Three-spin clusters in a Heisenberg magnet on a graph of five sites and five bonds

Site i has spin sᵢ and spin vector Sᵢ (ħ = 1). Enclose the lowest eigenvalue E₀ of
  (a) H = 3S₁·S₂ + S₂·S₃ + 3S₂·S₄ + S₃·S₄ + 3S₄·S₅, with all spins 1/2
  (b) H = 4S₁·S₂ + 4S₂·S₃ + 4S₂·S₄ + 3S₃·S₄ + 2S₄·S₅, with all spins 1/2

Bounds are rounded outwards (lower ones down, upper ones up). Percentages come from the rounded numbers as printed.

(a) Giving each term its own lowest eigenvalue, E₀ ≥ −33/4. On the doublets of three spins ½, the swaps 2Sᵢ·Sⱼ + ½ act as reflections in mirrors 60° apart. So a cluster with couplings u, v, w has the levels −(u + v + w)/4 ± R/2, with R² = u² + v² + w² − uv − uw − vw, and a quartet at (u + v + w)/4. Split H into these parts:
  (2/3)S₁·S₂ + (1/3)S₂·S₃ has R² = 4/9 + 1/9 − 2/9 = 1/3, minimum −1/4 − √3/6
  (7/3)S₁·S₂ + (7/6)S₂·S₄ has R² = 49/9 + 49/36 − 49/18 = 49/12, minimum −7/8 − 7√3/12
  (2/3)S₂·S₃ + (2/3)S₂·S₄ + (2/3)S₃·S₄ has R² = 4/9 + 4/9 + 4/9 − 4/9 − 4/9 − 4/9 = 0, minimum −1/2
  (7/6)S₂·S₄ + (7/3)S₄·S₅ has R² = 49/36 + 49/9 − 49/18 = 49/12, minimum −7/8 − 7√3/12
  (1/3)S₃·S₄ + (2/3)S₄·S₅ has R² = 1/9 + 4/9 − 2/9 = 1/3, minimum −1/4 − √3/6
The shared terms add up: 2/3 + 7/3 = 3 for S₁·S₂; 1/3 + 2/3 = 1 for S₂·S₃; 7/6 + 2/3 + 7/6 = 3 for S₂·S₄; 2/3 + 1/3 = 1 for S₃·S₄; 7/3 + 2/3 = 3 for S₄·S₅. So E₀ ≥ −11/4 − 3√3/2 ≥ −5.3481.

For an upper bound, take 3a − b, where a = (1,2)(4,5), b = (1,5)(2,4) are products of singlets (↑↓ − ↓↑)/√2, with the free spin up. Between two of them, Sᵢ·Sⱼ is −3/4 or 3/4 times the overlap if their bonds link i to j in an odd or even number of steps, and otherwise 0. So
  ⟨a|H|a⟩ = (3/4)(−3 − 3) = −9/2
  ⟨a|b⟩ = −1/2, ⟨a|H|b⟩ = (−3/8)(−3 − 3 − 3) = 27/8
  ⟨b|H|b⟩ = (3/4)(−3) = −9/4
and ⟨H⟩ = [9·(−9/2) − 6·(27/8) − 9/4]/[9 − 6·(−1/2) + 1] = −63/13 ≤ −4.8461.

Hence −5.3481 ≤ E₀ ≤ −4.8461, a gap of 10% of the trial energy's depth below the spectrum's mean (at 0). Numerically (uncertified) E₀ ≈ −4.9171, so the lower bound has 86% of the slack.

(b) Term by term, E₀ ≥ −51/4. Split H into these parts:
  (8/3)S₁·S₂ + (4/3)S₂·S₃ has R² = 64/9 + 16/9 − 32/9 = 16/3, minimum −1 − 2√3/3
  (4/3)S₁·S₂ + (2/3)S₂·S₄ has R² = 16/9 + 4/9 − 8/9 = 4/3, minimum −1/2 − √3/3
  (8/3)S₂·S₃ + (8/3)S₂·S₄ + (8/3)S₃·S₄ has R² = 64/9 + 64/9 + 64/9 − 64/9 − 64/9 − 64/9 = 0, minimum −2
  (2/3)S₂·S₄ + (4/3)S₄·S₅ has R² = 4/9 + 16/9 − 8/9 = 4/3, minimum −1/2 − √3/3
  (1/3)S₃·S₄ + (2/3)S₄·S₅ has R² = 1/3, minimum −1/4 − √3/6
Here 8/3 + 4/3 = 4 for S₁·S₂; 4/3 + 8/3 = 4 for S₂·S₃; 2/3 + 8/3 + 2/3 = 4 for S₂·S₄; 8/3 + 1/3 = 3 for S₃·S₄; 4/3 + 2/3 = 2 for S₄·S₅. So E₀ ≥ −17/4 − 3√3/2 ≥ −6.8481.

For an upper bound, take −2a + 2b − 2c − d, where a = (1,2)(3,4), b = (1,2)(4,5), c = (2,3)(4,5), d = (1,5)(2,4). So
  ⟨a|H|a⟩ = (3/4)(−4 − 3) = −21/4
  ⟨a|b⟩ = −1/2, ⟨a|H|b⟩ = (−3/8)(−4 − 3 − 2) = 27/8
  ⟨a|c⟩ = 1/4, ⟨a|H|c⟩ = (3/16)(−4 − 4 + 4 − 3 − 2) = −27/16
  ⟨a|d⟩ = 1/4, ⟨a|H|d⟩ = (3/16)(−4 + 4 − 4 − 3 − 2) = −27/16
  ⟨b|H|b⟩ = (3/4)(−4 − 2) = −9/2
  ⟨b|c⟩ = −1/2, ⟨b|H|c⟩ = (−3/8)(−4 − 4 − 2) = 15/4
  ⟨b|d⟩ = −1/2, ⟨b|H|d⟩ = (−3/8)(−4 − 4 − 2) = 15/4
  ⟨c|H|c⟩ = (3/4)(−4 − 2) = −9/2
  ⟨c|d⟩ = 1/4, ⟨c|H|d⟩ = (3/16)(−4 − 4 − 4 + 3 − 2) = −33/16
  ⟨d|H|d⟩ = (3/4)(−4) = −3
and ⟨H⟩ = [4·(−21/4) − 8·(27/8) + 8·(−27/16) + 4·(−27/16) + 4·(−9/2) − 8·(15/4) − 4·(15/4) + 4·(−9/2) + 4·(−33/16) − 3]/[4 − 8·(−1/2) + 8·(1/4) + 4·(1/4) + 4 − 8·(−1/2) − 4·(−1/2) + 4 + 4·(1/4) + 1] = −107/18 ≤ −5.9444.

Hence −6.8481 ≤ E₀ ≤ −5.9444, a gap of 15% of the trial energy's depth below the spectrum's mean (at 0). Numerically E₀ ≈ −5.9485, so the lower bound has over 99% of the slack.